Proving Temple's hypothesis for ¹Σg⁺, ³Σu⁺ and ¹Σu⁺ in B₂⁸⁺ at R = 1 bohr

Two electrons move in the continuum around fixed nuclei: B(1) and B(2) are a distance R apart, where R = 1. In atomic units Ĥ = h₁ + h₂ + 1/r₁₂, with h = −∇²/2 − 5/r_B(1) − 5/r_B(2). Energies omit the nuclear repulsion, 25/1 = 25. The point group is D∞h, of whose rotations about the z axis only multiples of 45° are used to sort the states. In each of the sectors ¹Σg⁺ (totally symmetric), ³Σu⁺ (transforming like z) and ¹Σu⁺, the levels are E₀ ≤ E₁ ≤ …, with each multiplet counted once. How much repulsion must a bound on E₁ keep for Temple's inequality to bound E₀?

Bounds are rounded outwards (lower ones and ρ down, upper ones up). Gaps and widths come from the printed numbers, and the gaps are rounded up.

For a normalized ψ of K symmetrized correlated Gaussians, λ = ⟨Ĥ⟩ is an upper bound and r = (Ĥ − λ)ψ is the residual. If λ < ρ ≤ E₁, then (Ĥ − E₀)(Ĥ − ρ) ≥ 0, which gives Temple's E₀ ≥ λ − ‖r‖²/(ρ − λ). Even with half its kinetic energy, h is certified to stay above −33. So with T the electrons' kinetic energy and any s > 0, Ĥ + c ≥ (T + s)/2 for c = 66 + s/2. Dividing the product by Ĥ + c discounts the residual's short wavelengths, and gives the weighted bound E₀ ≥ λ − μ(ρ + c)/(ρ − λ) for a certified μ ≥ 2⟨r|(T + s)⁻¹|r⟩. Both norms are rounded up far enough to cover the rounding of λ.

The states of h below −2.65 are counted by the eigenvalues above 1 of its Birman–Schwinger kernel. Expanding that in 1300 Sturmians, with a bound on the rest, shows that eigenvalue number 28 is at most 0.969, so there are only 27: 5×σg + 4×σu + 3×πu + 2×πg + 2×δg + δu + φu. Gaussian orbitals |i⟩ approximate those, and πu + 2×σg + 2×σu + πg more, marked °, allow for correlation. Bounds on their residuals prove h ≥ Σ eᵢ|i⟩⟨i| − 2.65(1 − P), where P projects on all 35. These are the main ones used below, with their radius about the centre of charge and their e:

orbital | √⟨r²⟩ | e
1σg | 0.563 | −18.116
1σu | 0.604 | −16.939
2σg | 0.775 | −7.652
3σg | 1.2 | −6.639
2σu | 1.4 | −5.903
4σg | 1.8 | −3.851
6σg° | 1.3 | −1.670
6σu° | 1.2 | −0.168

Without repulsion a configuration has its bare energy, the sum of its e. A state with an electron outside P is only known to lie above −18.116 − 2.65 = −20.766, a ceiling on every bound from these orbitals. Bazley's projection restores part of the repulsion: by Cauchy–Schwarz, 1/r₁₂ is at least the operator that is (Q r₁₂ Q)⁻¹ on a set Q of configurations and 0 elsewhere, so that replacement lowers every level. A bound is set either by an eigenvalue of the matrix inside Q or by something left outside. Q starts from the lowest two configurations. Each later step adds the lowest one outside if that holds the bound down, and otherwise the one that gains most at that step. The first few give a certificate: with their bare energies D on a diagonal and a rounded matrix M ≥ Q r₁₂ Q, completing squares in D + M⁻¹ − x leaves as many negative ones as there are eigenvalues below x. That is done with the exact M⁻¹ and shown rounded, without terms under 0.0005, and rounding M and x can leave it a little below the table's row for the same configurations. The conclusions use each table's last row, and not these short certificates. Each table also shows how far below λ the two bounds on E₀ fall with that ρ, rounded up.

¹Σg⁺ has 7·8/2 (σg⊗σg) + 6·7/2 (σu⊗σu) + 4·5/2 (πu⊗πu) + 3·4/2 (πg⊗πg) + 2·3/2 (δg⊗δg) + 1·2/2 (δu⊗δu) + 1·2/2 (φu⊗φu) = 70 configurations. With K = 128 (20 s), λ = −34.5574745, ‖r‖² = 3.54, s = 10, c = 71 and μ = 7.01×10⁻⁶.

added to Q | its bare energy | ρ set by | ρ | ρ − λ | Temple gap | weighted gap
nothing |  | (1σu)² | −33.88 | 0.6774745 | 5.23 | 0.0003841
(1σg)² | −18.116 − 18.116 = −36.232 | (1σu)² | −33.88 | 0.6774745 | 5.23 | 0.0003841
(1σu)² | −16.939 − 16.939 = −33.878 | Q's matrix | −32.10 | 2.4574745 | 1.45 | 0.0001110
1σg 2σg | −18.116 − 7.652 = −25.768 | Q's matrix | −32.03 | 2.5274745 | 1.41 | 0.0001081
1σu 2σu | −16.939 − 5.903 = −22.842 | Q's matrix | −32.01 | 2.5474745 | 1.39 | 0.0001073
1σu 6σu° | −16.939 − 0.168 = −17.107 | Q's matrix | −31.98 | 2.5774745 | 1.38 | 0.0001062
1σg 4σg | −18.116 − 3.851 = −21.967 | Q's matrix | −31.96 | 2.5974745 | 1.37 | 0.0001054
all 70 |  | Q's matrix | −31.73 | 2.8274745 | 1.26 | 0.0000974

Dropping the repulsion already gives ρ > λ. For the first three, with x = −32.034:

rows of M | rows of M⁻¹, to four decimals | diagonal of D + M⁻¹ − x
0.712  −0.297  0.049 | 1.6841  0.6777  0.0454 | −2.5139
−0.297  0.750  −0.179 | 0.6777  1.6763  0.3125 | −0.1677
0.049  −0.179  0.854 | 0.0454  0.3125  1.2338 | 7.4998

The quadratic form is about 7.500(v₃ + 0.006v₁ + 0.042v₂)² − 2.514(v₁ − 0.269v₂)² + 0.0009v₂². Outside Q nothing is below 1σg 3σg at −24.755, so E₁ ≥ −32.034, against the table's −32.03.

³Σu⁺ has 7·6 (σg⊗σu) + 4·3 (πu⊗πg) + 2·1 (δg⊗δu) = 56 configurations. With K = 128 (19 s), λ = −34.0004441, ‖r‖² = 2.96, s = 20, c = 76 and μ = 2.21×10⁻⁶.

added to Q | its bare energy | ρ set by | ρ | ρ − λ | Temple gap | weighted gap
nothing |  | 1σu 2σg | −24.591 | 9.4094441 | 0.315 | 0.0000121
1σg 1σu | −18.116 − 16.939 = −35.055 | 1σu 2σg | −24.591 | 9.4094441 | 0.315 | 0.0000121
1σu 2σg | −16.939 − 7.652 = −24.591 | 1σg 2σu | −24.019 | 9.9814441 | 0.297 | 0.0000116
1σg 2σu | −18.116 − 5.903 = −24.019 | 1σu 3σg | −23.578 | 10.4224441 | 0.285 | 0.0000112
1σu 3σg | −16.939 − 6.639 = −23.578 | Q's matrix | −23.522 | 10.4784441 | 0.283 | 0.0000111
1σu 4σg | −16.939 − 3.851 = −20.790 | Q's matrix | −23.499 | 10.5014441 | 0.282 | 0.0000111
1σu 6σg° | −16.939 − 1.670 = −18.609 | Q's matrix | −23.482 | 10.5184441 | 0.282 | 0.0000111
all 56 |  | Q's matrix | −23.391 | 10.6094441 | 0.279 | 0.0000110

Dropping the repulsion already gives ρ > λ. For the first three, with x = −23.524:

rows of M | rows of M⁻¹, to four decimals | diagonal of D + M⁻¹ − x
1.030  −0.152  −0.096 | 0.9993  0.1540  0.0610 | −10.5317
−0.152  0.955  0.079 | 0.1540  1.0759  −0.0511 | 0.0089
−0.096  0.079  1.373 | 0.0610  −0.0511  0.7355 | 0.2405

The quadratic form is about −10.532(v₁ − 0.015v₂ − 0.006v₃)² + 0.241(v₃ − 0.209v₂)² + 0.0006v₂². Outside Q nothing is below 1σu 3σg at −23.578, so E₁ ≥ −23.578.

¹Σu⁺ has 7·6 (σg⊗σu) + 4·3 (πu⊗πg) + 2·1 (δg⊗δu) = 56 configurations. With K = 128 (18 s), λ = −32.0582432, ‖r‖² = 3.05, s = 20, c = 76 and μ = 6.27×10⁻⁶.

added to Q | its bare energy | ρ set by | ρ | ρ − λ | Temple gap | weighted gap
nothing |  | 1σu 2σg | −24.591 | 7.4672432 | 0.409 | 0.0000432
1σg 1σu | −18.116 − 16.939 = −35.055 | 1σu 2σg | −24.591 | 7.4672432 | 0.409 | 0.0000432
1σu 2σg | −16.939 − 7.652 = −24.591 | 1σg 2σu | −24.019 | 8.0392432 | 0.380 | 0.0000406
1σg 2σu | −18.116 − 5.903 = −24.019 | 1σu 3σg | −23.578 | 8.4802432 | 0.360 | 0.0000388
1σu 3σg | −16.939 − 6.639 = −23.578 | Q's matrix | −23.382 | 8.6762432 | 0.352 | 0.0000381
1σu 4σg | −16.939 − 3.851 = −20.790 | Q's matrix | −23.340 | 8.7182432 | 0.350 | 0.0000379
1σu 6σg° | −16.939 − 1.670 = −18.609 | Q's matrix | −23.301 | 8.7572432 | 0.349 | 0.0000378
all 56 |  | Q's matrix | −23.234 | 8.8242432 | 0.346 | 0.0000375

Dropping the repulsion already gives ρ > λ. For the first three, with x = −23.382:

rows of M | rows of M⁻¹, to four decimals | diagonal of D + M⁻¹ − x
0.436  −0.101  0.090 | 2.3855  0.2725  −0.1396 | −9.2875
−0.101  0.838  −0.090 | 0.2725  1.2330  0.0635 | 0.0240
0.090  −0.090  1.362 | −0.1396  0.0635  0.7476 | 0.1106

The quadratic form is about −9.287(v₁ − 0.029v₂ + 0.015v₃)² + 0.113(v₃ + 0.527v₂)² + 0.0007v₂². Outside Q nothing is below 1σu 3σg at −23.578, so E₁ ≥ −23.578.

Below, E₀ is enclosed by λ and the smallest gap. Separate Ritz calculations bound E₁ from above. The width of E₀'s enclosure is given relative to the ionization energy (the ion's ground energy, from a separate trial function, less this level's upper bound: −18.110 + 34.557 = 16.447 for ¹Σg⁺, −18.110 + 34.000 = 15.890 for ³Σu⁺, −18.110 + 32.058 = 13.948 for ¹Σu⁺).

sector | leading configurations of E₀ → E₁ (uncertified) | E₀ | width | E₁ | E₁ − E₀
¹Σg⁺ | (1σg)² (88%) → (1σu)² (87%) | [−34.5575719, −34.5574745] | 0.00059% | [−31.73, −31.456] | [2.827, 3.102]
³Σu⁺ | 1σg 1σu (over 99%) → 1σu 2σg (94%) | [−34.0004551, −34.0004441] | 0.000069% | [−23.391, −23.345] | [10.609, 10.656]
¹Σu⁺ | 1σg 1σu (99%) → 1σg 2σu (79%) | [−32.0582807, −32.0582432] | 0.00027% | [−23.234, −23.205] | [8.824, 8.854]

The second Ritz value of ψ's Gaussians, −23.184 in ³Σu⁺ and −23.018 in ¹Σu⁺, is above E₁ and would be a false ρ. The lowest triplet is ³Σu⁺, as the same methods give ³Πu ≥ −25.044, ³Σg⁺ ≥ −24.521, ³Πg ≥ −23.880 and at least −22.000 in every other sector.